Ising model on the triangular lattice, with J₁, W₁, W₂ and h

The infinite triangular lattice consists of the integer points (x, y), with metric R² = x² + xy + y². Each site has a spin σ = ±1, and H = Σ J σᵢσⱼ + Σ W σᵢσⱼσₖ − Σ h σᵢ, counting each pair once, with couplings labelled by symmetry class. W₁ acts on every image of the equilateral triangle (0,0), (1,0), (0,1) (2 per site). W₂ acts on every image of the triangle (0,0), (1,0), (1,1) (6 per site).

class | R² | example | pairs per site
1 | 1 | (0,0) to (1,0) | 3

Bound the ground-state energy per site, E₀, for (J₁, W₁, W₂, h) = (5, −2, 1, 2), (3, −1, −1, 11), (3, −2, 1, 10), (3, 1, −1, 1) and (−3, −2, 1, 1).

With spatial averages M = ⟨σ⟩, C = ⟨σᵢσⱼ⟩ and T = ⟨σᵢσⱼσₖ⟩, the energy per site is E = 3J₁C₁ + 2W₁T₁ + 6W₂T₂ − hM. An inequality that holds in every state of a small cluster can be averaged over all the cluster's symmetry images. That makes it a linear constraint on these moments in any configuration, periodic or not. Below, a, b, c, … are the values on a cluster's sites, in order, and brackets give the classes of their pairs. Each step adds a constraint that the last optimum violates, and minimizes E again. The steps were picked from a wider search, with the final certificate known.

For (5, −2, 1, 2), E = −2M + 15C₁ − 4T₁ + 6T₂. Term by term, E ≥ −27 at the moments (M, C₁, T₁, T₂) = (1, −1, 1, −1).
On the pair a (0,0), b (1,0) [in class 1], L₁ = ⟨(1−a)(1−b)⟩ = 1 − 2M + C₁ ≥ 0. It was −2 at the last optimum; now linear programming gives E ≥ −25 at (0, −1, 1, −1).
On the equilateral triangle a (0,0), b (1,0), c (0,1) [all pairs in class 1], ⟨(a+b+c)²⟩ = 3 + 6C₁ ≥ 1, as the sum is odd, so L₂ = 1 + 3C₁ ≥ 0. It was −2; now E ≥ −47/3 at (1/3, −1/3, 1, −1).
On (0,0), (1,0), (0,1) [all pairs in class 1; abc in T₁], L₃ = ⟨(1−a)(1−b)(1−c)⟩ = 1 − 3M + 3C₁ − T₁ ≥ 0. It was −2; now E ≥ −43/3 at (−1/3, −1/3, 1, −1).
On (0,0), (1,0), (1,1), add these lines, whose means follow the arrows:
  a + c → 2M
  ab + bc → 2C₁
  2abc → 2T₂
Over 2³ states the least sum is −2, so L₄ = 1 + M + C₁ + T₂ ≥ 0. It was −2/3; now E ≥ −31/3 at (−1/3, −1/3, 1, −1/3).
The certificate is E + 31/3 = (1/3)L₂ + (8/3)L₃ + 6L₄ + (4/3)(1 − T₁), in which no term is negative. From above, a search of periodic cells suggests σ = +1 only where x − y ≡ 0 mod 3 (3-site √3×√3 cell). Per cell 6 of 9 pairs are antiparallel, which matches the optimum, so E₀ = −31/3.
Relative to the ordering energy (a uniformly random configuration’s energy minus this one’s), 31/3, the gap went 161%, 142%, 52%, 39%, 0, and dropping one constraint reopens it to 6.5% (L₂), 52% (L₃) or 39% (L₄). The simpler choice of σ = +1 everywhere has moments (1, 1, 1, 1), so the certificate's nonzero terms are L₂ = 4 and L₄ = 4, and it lies (1/3)·4 + 6·4 = 76/3 above the lower bound.

For (3, −1, −1, 11), E = −11M + 9C₁ − 2T₁ − 6T₂. With L₁ to L₄, E ≥ −32/3 at (1/3, −1/3, −1, 1).
On the sites of L₄, add:
  −(a + c) → −2M
  ab + bc → 2C₁
  −2abc → −2T₂
Over 2³ states the least sum is −2, so L₅ = 1 − M + C₁ − T₂ ≥ 0. It was −2/3; now E ≥ −10 at (1, 1, 1, 1).
The certificate is E + 10 = 2L₁ + 2L₃ + L₅ + 5(1 − T₂). Take σ = +1 everywhere. Per cell 0 of 3 pairs are antiparallel, which matches the optimum, so E₀ = −10.
Relative to the ordering energy, 10, the gap went 6.7%, 0, and dropping one constraint reopens it to 6.7% (L₃) or 6.7% (L₅). Dropping just L₁ costs nothing. For general couplings the multipliers are h − 3J₁ on L₁, −2W₁ on L₃, 6J₁ + 6W₁ − h on L₅ and h − 6J₁ − 6W₁ − 6W₂ on (1 − T₂). Varying h alone, the proof holds for 9 ≤ h ≤ 12.

For (3, −2, 1, 10), E = −10M + 9C₁ − 4T₁ + 6T₂. With L₁ to L₅, E ≥ −11 at (1, 1, 1, −1).
On the sites of L₄, add:
  −(a + c) → −2M
  −(ab + bc) → −2C₁
  2abc → 2T₂
Over 2³ states the least sum is −2, so L₆ = 1 − M − C₁ + T₂ ≥ 0. It was −2; now E ≥ −10 at (0, 0, 1, −1).
On the rhombus a (0,0), b (1,0), c (0,1), d (1,1), add:
  −(a + d) → −2M
  2bc − (ab + ac + bd + cd) → −2C₁
  −(abc + bcd) → −2T₁
  2(abd + acd) → 4T₂
Over 2⁴ states the least sum is −2, so L₇ = 1 − M − C₁ − T₁ + 2T₂ ≥ 0. It was −2; now E ≥ −25/3 at (1/3, −1/3, −1, −1).
On the sites of L₇, add:
  a + d → 2M
  2bc + ab + ac + bd + cd → 6C₁
  abc + bcd → 2T₁
  2(abd + acd) → 4T₂
Over 2⁴ states the least sum is −2, so L₈ = 1 + M + 3C₁ + T₁ + 2T₂ ≥ 0. It was −8/3; now E ≥ −6 at (1/2, 0, −1/2, −1/2).
The certificate is E + 6 = (1/4)L₁ + (11/4)L₃ + (17/8)L₇ + (7/8)L₈. Take σ = −1 only at (0,0), with periods (2,0), (0,2) (4-site 2×2 cell). Per cell 6 of 12 pairs are antiparallel, which matches the optimum, so E₀ = −6.
Relative to the ordering energy, 6, the gap went 83%, 67%, 39%, 0, and dropping one constraint reopens it to 72% (L₃), 67% (L₇) or 39% (L₈). Dropping just L₁ costs nothing. For general couplings the multipliers are (18W₁ + 6W₂ + 5h − 6J₁)/8 on L₁, (6J₁ − 10W₁ − 6W₂ − h)/8 on L₃, (30W₂ + h − 6J₁ − 6W₁)/16 on L₇ and (6J₁ + 6W₁ + 18W₂ − h)/16 on L₈. Varying W₁ alone, the proof holds for −19/9 ≤ W₁ ≤ 1/5. Below −19/9 the structure is beaten by σ = +1 only where x − y ≡ 0 mod 3 (3-site √3×√3 cell), with moments (−1/3, −1/3, 1, −1/3).

For (3, 1, −1, 1), E = −M + 9C₁ + 2T₁ − 6T₂. With L₁ to L₈, E ≥ −32/3 at (−1/3, −1/3, −1, 1).
On the sites of L₃, L₉ = ⟨(1+a)(1+b)(1+c)⟩ = 1 + 3M + 3C₁ + T₁ ≥ 0. It was −2; now E ≥ −8 at (0, 0, −1, 1).
On the sites of L₇, add:
  a + d → 2M
  2bc − (ab + ac + bd + cd) → −2C₁
  abc + bcd → 2T₁
  −2(abd + acd) → −4T₂
Over 2⁴ states the least sum is −2, so L₁₀ = 1 + M − C₁ + T₁ − 2T₂ ≥ 0. It was −2; now E ≥ −22/3 at (1/3, −1/3, −1, 1/3).
The certificate is E + 22/3 = (1/2)L₁ + (17/6)L₂ + 2L₅ + 2L₁₀. Take σ = −1 only where x − y ≡ 0 mod 3 (3-site √3×√3 cell). Per cell 6 of 9 pairs are antiparallel, which matches the optimum, so E₀ = −22/3.
Relative to the ordering energy, 22/3, the gap went 45%, 9.1%, 0, and dropping one constraint reopens it to 9.1% (L₁₀). Dropping just L₁, L₂ or L₅ costs nothing. As T₁ = −1 + (3/2)L₁ + (1/2)L₂ − 2L₅ + L₁₀, and T₁ ≥ −1 always, any configuration within ε of E₀ has −1 ≤ T₁ ≤ −1 + 3ε.

For (−3, −2, 1, 1), E = −M − 9C₁ − 4T₁ + 6T₂. With L₁ to L₁₀, E ≥ −12 at (−1, 1, 1, 0).
On (0,0), (1,0), (0,1), add:
  a + b + c → 3M
  −(ab + ac + bc) → −3C₁
  −3abc → −3T₁
Over 2³ states the least sum is −3, so L₁₁ = 1 + M − C₁ − T₁ ≥ 0. It was −2; now E ≥ −10 at (−1, 1, −1, −1).
The certificate is E + 10 = 3L₇ + L₁₁ + (1 + M) + 5(1 − C₁). Take σ = −1 everywhere. Per cell 0 of 3 pairs are antiparallel, which matches the optimum, so E₀ = −10.
Relative to the ordering energy, 10, the gap went 20%, 0, and dropping one constraint reopens it to 20% (L₁₁). Dropping just L₇ costs nothing. For general couplings the multipliers are 3W₂ on L₇, −2W₁ − 3W₂ on L₁₁, 2W₁ + 6W₂ − h on (1 + M) and 2W₁ − 3J₁ on (1 − C₁). Varying h alone, the proof holds for h ≤ 2. Above 2 the structure is beaten by σ = +1 everywhere, with moments (1, 1, 1, 1).

The searches whose results were kept took 0.7 s.